Proving the ground-state spin of a seven-site cluster with nine bonds as a hopping varies

The seven sites have one orbital each, and the nine bonds are 1–2–3–4–5, 1–5, 1–6, 1–7, 2–6 and 3–6. The Hamiltonian is H = −Σ tᵢⱼhᵢⱼ + U Σ nᵢ↑nᵢ↓, where hᵢⱼ = Σσ (c†ᵢσ cⱼσ + h.c.) hops along a bond. The hopping tᵢⱼ is 2 on 2–3 and 3–6, and 1 on the other bonds, with U = 12.

Let H(λ) be this Hamiltonian with the hopping on 1–5 multiplied by λ. E(S) is the finite model's lowest energy with four electrons and total spin S. Which spin is lowest at each point of 1 ≤ λ ≤ 2.4?

Lower bounds are rounded down, intervals where the spin is proved are rounded inwards, and those that contain a crossing outwards. Percentages come from the printed intervals.

Values on a grid prove nothing in between, but each E is a minimum of functions linear in λ, and so is concave. It therefore lies above the chord through any two lower bounds, between their points, and below the straight line ⟨H(λ)⟩ of any one trial state, whose slope is that state's hopping energy on the scaled bonds per unit λ. The lower bounds below come from verified Cholesky factorizations (the numbers of multiplets are 196 for S = 0 and 210 for S = 1; 0.1 s in all), and the lines from the lowest state at each point, rounded upwards.

λ | E(0) ≥ | line above E(0) | E(1) ≥ | line above E(1) | other spins ≥
1 | −7.6377 | −7.183 − 0.4545λ | −7.7025 | −7.2931 − 0.4093λ | −5.6402
1.5 | −7.9372 | −6.8498 − 0.7248λ | −7.9522 | −7.0799 − 0.5814λ | −5.9855
1.6 | −8.0118 | −6.7862 − 0.7659λ | −8.0118 | −7.0351 − 0.6103λ | −6.0590
1.8 | −8.1723 | −6.6654 − 0.8371λ | −8.1392 | −6.9453 − 0.6632λ | −6.2099
2.4 | −8.7239 | −6.3494 − 0.9893λ | −8.5773 | −6.6809 − 0.7901λ | −6.6882

The lines above E(0) from λ = 1.8 and 2.4 meet at λ ≈ 2.0762, at a height of −8.4034. The nearest rival chord, under E(1), is at −8.3409 there and clears both ends too, so S = 0 on that whole interval. Between λ = 1.5 and 1.6, the chord under E(0) minus the line −7.0799 − 0.5814λ above E(1) goes from 0.0148 to −0.00166, which gives S = 1 from 1.5 up to 1.589. Between λ = 1.8 and 1.6, the chord under E(1) minus the line −6.6654 − 0.8371λ above E(0) goes from 0.03298 to −0.00704, which gives S = 0 from 1.8 down to 1.636. The points were chosen one at a time, each near the middle of a long stretch that was still open. Using every interval's chords and the lines from its two ends, they decide this much:

point added | proved | share of the range left open
1 and 2.4 | S = 1 on (1, 1.17); S = 0 on (2, 2.4) | 59%
1.5 | S = 1 on (1, 1.55); S = 0 on (1.91, 2.4) | 26%
1.8 | S = 1 on (1, 1.57); S = 0 on (1.65, 2.4) | 5.7%
1.6 | S = 1 on (1, 1.5983); S = 0 on (1.6013, 2.4) | 0.21%

The triplet and the singlet cross somewhere in 1.5983 ≤ λ ≤ 1.6013. At λ = 1.6 their lines' slopes are −0.6103 and −0.7659, so raising λ favours the singlet.